Density-matrix bounds for 3-cyanocyclopropene (C₄H₃N) as the C4–N bond stretches, (8e, 8o)

The model geometry is Cs, with these bond lengths in Å: C1–C2 1.29; C1–C3, C2–C3 1.51; C3–C4 1.42; C4–N 1.15; C1–H1, C2–H2 1.06; C3–H3 1.09. Angles: C3–C4–N 180°, C4–C3–C1 119°, H3–C3–C1 120°, H1–C1–C3 143°. Dihedrals: C2–C3–C1–H1 180°, C4–C3–C1–C2 about −105°, H3–C3–C1–C2 about 106°. From there C4–N is set to r = 1, 1.15, 1.4, 1.7, 2, 2.3 and 2.9 Å, the pieces moving rigidly. At each point H is the Coulomb Hamiltonian of 8 electrons in the 8 natural orbitals of a ¹A′ CASSCF/6-31G solution, with 13 inner orbitals (10 a′, 3 a″) kept full. This finite model is defined by its integrals in double precision, and its lower bounds say nothing about the continuum.

Orbitals at 1.15 Å (Cs labels; main atomic weights):
1 (a′): σ(C4–N); N 2p 58%, C4 2p 22%
2 (a″): π(C4–N); N 2p 55%, C4 2p 44%
3 (a′): π(C4–N); N 2p 52%, C4 2p 46%
4 (a′): mixed; C1/C2 2p 96%
5 (a″): mixed; C1/C2 2p 99%
6 (a′): π*(C4–N); C4 2p 51%, N 2p 46%
7 (a″): π*(C4–N); C4 2p 51%, N 2p 44%
8 (a′): σ*(C4–N); C4 2s 37%, N 2p 24%, N 2s 18%

E(r) is H's lowest singlet eigenvalue, in millihartree (mEh) from −207.453 hartree. The correlation energy will mean its depth below the restricted Hartree–Fock solution of H that is reached from Φ, the closed-shell determinant of these orbitals with most weight in that state. How do the lower bounds hold up along this path, and do MP2 or coupled cluster fall below them?

Energy bounds are rounded outwards (lower ones down, upper ones up), and MP2, CCSD and CCSD(T) energies towards E. The bounds' gaps, and the percentages that follow, come from the printed numbers.

⟨H⟩ is linear in the one- and two-electron density matrices (the moments), so its minimum under conditions that every state obeys is a lower bound, here certified in interval arithmetic. The minimizing moments are called the optimum. With annihilators a, occupations n = a†a and their total N, ⟨B†B⟩ ≥ 0 for any linear combination B of monomials aa (D), a†a† (Q) or a†a (G). For aaa (T1) or a†aa (T2), the three-electron terms cancel in ⟨B†B + BB†⟩ ≥ 0. The moments are spin-invariant, and obey the sum rules ⟨X(N − 8)⟩ = ⟨XS_z⟩ = 0 for X = 1 or a†a.

Full CI gives the trial state Ψ (¹A′), which is numerically exact, so the gaps below are the lower bounds' own slack.
r | natural occupations | weight of Φ | correlation energy | E ≤
1 Å | 1.99 1.96 1.96 1.91 0.09 0.04 0.04 0.01 | 0.91 | 133 | −56.058
1.15 Å | 1.98 1.94 1.94 1.91 0.09 0.06 0.06 0.02 | 0.89 | 158 | −157.921
1.4 Å | 1.96 1.91 1.89 1.88 0.12 0.11 0.09 0.04 | 0.83 | 208 | −104.772
1.7 Å | 1.91 1.90 1.77 1.75 0.25 0.23 0.10 0.09 | 0.71 | 265 | 19.46
2 Å | 1.91 1.76 1.53 1.50 0.50 0.47 0.25 0.09 | 0.48 | 295 | 104.53
2.3 Å | 1.91 1.51 1.25 1.23 0.77 0.75 0.49 0.09 | 0.24 | 330 | 141.989
2.9 Å | 1.91 1.19 1.06 1.05 0.95 0.94 0.81 0.09 | 0.09 | 378 | 157.125

Lower bounds, with each gap as a share of the correlation energy:
r | DQ | DQG | DQG+T1 | DQG+T1+T2
1 Å | −637 (437%) | −59.30 (2.4%) | −58.20 (1.6%) | −56.490 (0.32%)
1.15 Å | −962 (509%) | −162.83 (3.1%) | −161.31 (2.1%) | −158.730 (0.51%)
1.4 Å | −1411 (628%) | −114.52 (4.7%) | −111.58 (3.3%) | −106.749 (0.95%)
1.7 Å | −1745 (666%) | 1.38 (6.8%) | 7.63 (4.5%) | 15.24 (1.6%)
2 Å | −1922 (687%) | 83.9 (7.0%) | 93.07 (3.9%) | 99.56 (1.7%)
2.3 Å | −2046 (663%) | 126.45 (4.7%) | 136.18 (1.8%) | 139.994 (0.60%)
2.9 Å | −2204 (625%) | 152.29 (1.3%) | 156.835 (0.077%) | 157.044 (0.021%)
mean seconds | 0.1 | 0.2 | 0.5 | 4.1

Next is the DQG optimum, uncertified. An eigenvalue is the least value of a condition's mean square over B with coefficients of norm 1 (– if above −10⁻⁵).
r | DQG gap | largest difference from Ψ's occupations | T1 eigenvalue | T2 eigenvalue | gap closed by T1
1 Å | 3.242 | 0.0033 | −0.0080 | −0.029 | 34%
1.15 Å | 4.909 | 0.0065 | −0.0061 | −0.033 | 31%
1.4 Å | 9.748 | 0.017 | −0.015 | −0.050 | 30%
1.7 Å | 18.08 | 0.011 | −0.023 | −0.055 | 35%
2 Å | 20.63 | 0.025 | −0.042 | −0.053 | 44%
2.3 Å | 15.539 | 0.093 | −0.081 | −0.096 | 63%
2.9 Å | 4.835 | 0.088 | −0.073 | −0.11 | 94%

At 1.15 Å, Ψ has the leading weights |22220000⟩ 0.890, |22202000⟩ 0.042, |21120110⟩ 0.017 (digits are occupations of that point's natural orbitals, in order). The DQG optimum violates T1, for example on orbitals 3 [π(C4–N)] and 4, 5 [mixed]. Take B₁ = a₄↓a₄↑a₃↑ and B₂ = a₅↓a₅↑a₃↑ (braces are anticommutators).
rounded mean of | Ψ | DQG
{B₁†, B₁} = n₃↑n₄↑n₄↓ + (1−n₃↑)(1−n₄↑)(1−n₄↓) = 1 − n₃↑ − n₄↑ − n₄↓ + n₃↑n₄↑ + n₃↑n₄↓ + n₄↑n₄↓ | 0.926 | 0.957
{B₂†, B₂} = n₃↑n₅↑n₅↓ + (1−n₃↑)(1−n₅↑)(1−n₅↓) | 0.072 | 0.040
{B₁†, B₂} = [n₃↑ + (1−n₃↑)]a†₄↑a†₄↓a₅↓a₅↑ = a†₄↑a†₄↓a₅↓a₅↑ | −0.207 | −0.206
In the last column the cross term's size exceeds the Cauchy–Schwarz limit √(0.957×0.040) = 0.196. For B = B₁ + 4B₂, ⟨B†B + BB†⟩ = 0.957 + 16×0.040 − 8×0.206 = −0.051, against 0.422 in Ψ. Alone, this 2×2 block gains next to nothing.

That optimum also violates T2, for example on orbitals 4, 5 [mixed] and 6 [π*(C4–N)]. Take B₁ = a†₆↓a₄↓a₄↑ and B₂ = a†₆↓a₅↓a₅↑.
rounded mean of | Ψ | DQG
{B₁†, B₁} = n₄↑n₄↓(1−n₆↓) + (1−n₄↑)(1−n₄↓)n₆↓ = n₆↓ + n₄↑n₄↓ − n₄↑n₆↓ − n₄↓n₆↓ | 0.926 | 0.959
{B₂†, B₂} = n₅↑n₅↓(1−n₆↓) + (1−n₅↑)(1−n₅↓)n₆↓ | 0.073 | 0.038
{B₁†, B₂} = [(1−n₆↓) + n₆↓]a†₄↑a†₄↓a₅↓a₅↑ = a†₄↑a†₄↓a₅↓a₅↑ | −0.207 | −0.206
In the last column the cross term's size exceeds the Cauchy–Schwarz limit √(0.959×0.038) = 0.191. For B = B₁ + 4B₂, ⟨B†B + BB†⟩ = 0.959 + 16×0.038 − 8×0.206 = −0.081, against 0.438 in Ψ. Alone, this 2×2 block gains next to nothing.

At 2 Å, where the DQG gap is largest in mEh, Ψ has the leading weights |22220000⟩ 0.478, |22202000⟩ 0.098, |22111100⟩ 0.089. The DQG optimum violates T1, for example on orbitals 2 [σ(C4–N)], 3 [π(C4–N)], 5, 6 [π*(C4–N)] and 7 [σ*(C4–N)]. Take B₁ = a₇↑a₅↑a₂↑ and B₂ = a₆↑a₅↑a₃↑.
rounded mean of | Ψ | DQG
{B₁†, B₁} = n₂↑n₅↑n₇↑ + (1−n₂↑)(1−n₅↑)(1−n₇↑) = 1 − n₂↑ − n₅↑ − n₇↑ + n₂↑n₅↑ + n₂↑n₇↑ + n₅↑n₇↑ | 0.017 | 0.009
{B₂†, B₂} = n₃↑n₅↑n₆↑ + (1−n₃↑)(1−n₅↑)(1−n₆↑) | 0.017 | 0.000
{B₁†, B₂} = [n₅↑ + (1−n₅↑)]a†₂↑a†₇↑a₆↑a₃↑ = a†₂↑a†₇↑a₆↑a₃↑ | 0.008 | 0.017
In the last column B₂ has a mean square of about zero, which by Cauchy–Schwarz leaves no room for such a cross term. For B = B₁ − B₂, ⟨B†B + BB†⟩ = 0.009 + 0.000 − 2×0.017 = −0.025, against 0.018 in Ψ. Alone, this 2×2 block gives E ≥ 84.3, closing 1.9% of the gap.

That optimum also violates T2, for example on orbitals 2 [σ(C4–N)], 3 [π(C4–N)], 5, 6 [π*(C4–N)] and 7 [σ*(C4–N)]. Take B₁ = a†₅↓a₆↑a₃↑ and B₂ = a†₅↓a₇↑a₂↑.
rounded mean of | Ψ | DQG
{B₁†, B₁} = n₃↑(1−n₅↓)n₆↑ + (1−n₃↑)n₅↓(1−n₆↑) = n₅↓ − n₃↑n₅↓ + n₃↑n₆↑ − n₅↓n₆↑ | 0.017 | 0.009
{B₂†, B₂} = n₂↑(1−n₅↓)n₇↑ + (1−n₂↑)n₅↓(1−n₇↑) | 0.019 | 0.003
{B₁†, B₂} = [(1−n₅↓) + n₅↓]a†₃↑a†₆↑a₇↑a₂↑ = a†₃↑a†₆↑a₇↑a₂↑ | 0.008 | 0.017
In the last column the cross term's size exceeds the Cauchy–Schwarz limit √(0.009×0.003) = 0.005. For B = B₁ − B₂, ⟨B†B + BB†⟩ = 0.009 + 0.003 − 2×0.017 = −0.022, against 0.020 in Ψ. Alone, this 2×2 block gives E ≥ 84.3, closing 1.9% of the gap.

At 2.9 Å, Ψ has the leading weights |22111100⟩ 0.103, |22220000⟩ 0.095, |21211010⟩ 0.081. The DQG optimum violates T1, for example on orbitals 3, 4 [π(C4–N)] and 5 [π*(C4–N)]. Take B₁ = a₅↓a₅↑a₃↑ and B₂ = a₄↓a₄↑a₃↑.
rounded mean of | Ψ | DQG
{B₁†, B₁} = n₃↑n₅↑n₅↓ + (1−n₃↑)(1−n₅↑)(1−n₅↓) = 1 − n₃↑ − n₅↑ − n₅↓ + n₃↑n₅↑ + n₃↑n₅↓ + n₅↑n₅↓ | 0.334 | 0.480
{B₂†, B₂} = n₃↑n₄↑n₄↓ + (1−n₃↑)(1−n₄↑)(1−n₄↓) | 0.339 | 0.151
{B₁†, B₂} = [n₃↑ + (1−n₃↑)]a†₅↑a†₅↓a₄↓a₄↑ = a†₅↑a†₅↓a₄↓a₄↑ | −0.335 | −0.311
In the last column the cross term's size exceeds the Cauchy–Schwarz limit √(0.480×0.151) = 0.269. For B = B₁ + 2B₂, ⟨B†B + BB†⟩ = 0.480 + 4×0.151 − 4×0.311 = −0.160, against 0.350 in Ψ. Alone, this 2×2 block gives E ≥ 152.31, closing 0.4% of the gap.

MP2, CCSD (iterated from the CISD amplitudes) and CCSD(T) are floating-point values for the same H, on the restricted Hartree–Fock solution that Φ relaxes to. A value below a lower bound is marked with the first rung that shows it. A – means that the method was not run, the reference being too poor, or did not converge. Unmarked values lie above E.
r | HOMO–LUMO gap (hartree) | MP2 | CCSD | CCSD(T)
1 Å | 0.63 | −35.9 | −55.31 | −55.33
1.15 Å | 0.63 | −141.3 | −156.32 | −156.35
1.4 Å | 0.58 | −101.6 | −100.2 | −100.5
1.7 Å | 0.45 | 98.3 | 29.8 | 13.2 < DQG+T1+T2
2 Å | 0.35 | 250.8 | 129.4 | 40.2 < DQG
2.3 Å | 0.27 | 328.8 | 195.3 | 156.4
2.9 Å | 0.19 | 374.6 | – | –
CCSD(T) is below this H's exact energy at 1.7 Å and 2 Å, at 2 Å by at least 99.56 − 40.2 = 59.36 mEh (20% of the correlation energy).

One point's lower bound and another's upper bound enclose E(2.9 Å) − E(1.15 Å), which the trial energies put at 315.046.
conditions | at least | at most | width over that
DQG | 152.29 − (−157.921) = 310.211 | 157.125 − (−162.83) = 319.955 | 3.1%
DQG+T1 | 156.835 − (−157.921) = 314.756 | 157.125 − (−161.31) = 318.435 | 1.2%
DQG+T1+T2 | 157.044 − (−157.921) = 314.965 | 157.125 − (−158.730) = 315.855 | 0.28%
DQG proves that 1.15 Å is the lowest of these points in this orbital space, whereas DQ cannot rule out 1 Å, 1.4 Å, 1.7 Å, 2 Å, 2.3 Å or 2.9 Å.